Lowest energy at 6 flux quanta per cell in a square lattice with plane group p4gm

A spinless charge in the infinite plane has H = (−i∇ − A)² + V, with

V = −0.6 C₁ − 0.5 C₂
C₁ = cos 2x + cos 2y
C₂ = sin 3x sin 2y − sin 2x sin 3y

Lengths are in units of a/2π and energies of (2πħ/a)²/2m, for a square of side a. Reciprocal vectors G = (h, j) have integer entries, and |G|² = h² + j². The field B = curl A is uniform, and B times the cell's area is 2π × 6. Bound the bottom E₀ of the spectrum.

Bounds are rounded outwards (lower ones down, upper ones up) unless marked ≈, and the factors exp(−X/2) and √(1 − exp(−X)) below are rounded up. Percentages come from the printed numbers.

The cell's area is 4π², so B ≈ 0.9549297, and without V the Landau levels are (2n + 1)B. Term by term V ≥ −(0.6×2 + 0.5×2) = −2.2, and subdividing the cell proves V ≥ v = −1.52. Hence E₀ ≥ B + v ≥ −0.566. By the diamagnetic inequality, E₀ is also at least its value with no field, which plane waves put above −0.099. To mix the two, let K = (−i∇ − A)² ≥ B and write H = 0.7K + (0.3K + V). The bracket is at least the bottom of −0.3∇² + V, which plane waves put above −0.307. So E₀ ≥ 0.7B − 0.307 ≥ 0.361, better than either.

Let P project on the lowest Landau level. It turns a wave exp(iG·r) into exp(−X/2) times a unitary, with X = |G|²/2B. These are the waves of V and V²:

wave | G² | sum of coefficients' sizes ≤ | X | exp(−X/2) ≤
C₁ | 4 | 2 | 2.094 | 0.351
C₂ | 13 | 2 | 6.81 | 0.034
C₃ = cos x cos y | 2 | 1 | 1.047 | 0.593
C₄ = sin 2x sin y − sin x sin 2y | 5 | 2 | 2.618 | 0.271
C₅ = cos 2x cos 2y | 8 | 1 | 4.19 | 0.124
C₆ = cos 4x + cos 4y | 16 | 2 | 8.38 | 0.016
C₇ = sin 4x sin 3y − sin 3x sin 4y | 25 | 2 | 13.1 | 0.002
C₈ = cos 5x cos y + cos x cos 5y | 26 | 2 | 13.6 | 0.002
C₉ = sin 5x sin 2y − sin 2x sin 5y | 29 | 2 | 15.2 | 0.001
C₁₀ = cos 6x + cos 6y | 36 | 2 | 18.8 | 0.001
C₁₁ = cos 5x cos 5y | 50 | 1 | 26.2 | 0.001
C₁₂ = cos 6x cos 4y + cos 4x cos 6y | 52 | 2 | 27.2 | 0.001

So ‖PVP‖ ≤ 1.2×0.351 + 1×0.034 = 0.4552. Each wave leaks out of the level with amplitude √(1 − exp(−X)), so the squared coupling to higher levels is at most (1.2×0.937 + 1×1)² ≤ 4.514. It's also at most ‖PV²P‖, and
V² = 0.485 − 0.125 C₃ − 0.3 C₄ + 0.72 C₅ + 0.1175 C₆ − 0.3 C₇ + 0.125 C₈ + 0.3 C₉ − 0.0625 C₁₀ − 0.125 C₁₁ + 0.0625 C₁₂
makes that at most 0.485 + 0.125×0.593 + 0.6×0.271 + 0.72×0.124 + 0.235×0.016 + 0.6×0.002 + 0.25×0.002 + 0.6×0.001 + 0.125×0.001 + 0.125×0.001 + 0.125×0.001 ≤ 0.818. The two blocks of H are at least B − 0.4552 ≥ 0.4997 and 3B + v ≥ 1.3447. The 2×2 matrix with that diagonal and squared coupling 0.818 gives E₀ ≥ −0.077, which is no improvement. From above, the level's Gaussian state damps each wave by exp(−X). Centred at (0, 0)π, where C₁ ≈ 2.00 and C₂ ≈ 0, it gives E₀ ≤ 0.808.

The unitaries for (1, 0) and (0, 1) commute up to exp(±2πi × 1/6), so they reduce to 6×6 clock and shift matrices, times phases exp(iθ₁) and exp(iθ₂). Now let P keep N levels. At each θ, Ritz's method gives an upper bound. Any E < (2N + 1)B + v is a lower one if no eigenvalue falls below it on subtracting [PV²P − (PVP)²]/[(2N + 1)B + v − E] (Schur). The best state's energy is stationary in θ, so a grid of half-spacing δ misses it by at most ½Σ|V(G)|(|h| + |j|)²δ² ≈ 14.9δ², an allowance that the lower bounds include.

N | (2N + 1)B + v | E₀ ≥ | E₀ ≤ | width/(B − E₀) | allowance for θ | time
1 | 1.34 | 0.276 | 0.668 | 111% | 0.0014 | 0.99 s
2 | 3.25 | 0.519 | 0.668 | 42% | 0.0014 | 0.9 s
4 | 7.07 | 0.589 | 0.620 | 8.8% | 0.00016 | 2.0 s
8 | 14.71 | 0.6004 | 0.6062 | 1.6% | 0.00016 | 4.0 s
14 | 26.17 | 0.60145 | 0.60157 | 0.034% | 1.7×10⁻⁵ | 13 s

So 0.60145 ≤ E₀ ≤ 0.60157, and the lattice lowers the energy by between 0.35335 and 0.35348. The lowest level's upper bound alone finds 81% of the proved 0.35335. At other fields:

flux quanta | B | E₀ | B − E₀
0 | 0 | [−0.099, −0.098] | [0.098, 0.099]
3 | 0.4775 | [0.262, 0.269] | [0.208, 0.216]
6 | 0.9549297 | [0.60145, 0.60157] | [0.35335, 0.35348]
12 | 1.9099 | [1.363, 1.364] | [0.545, 0.547]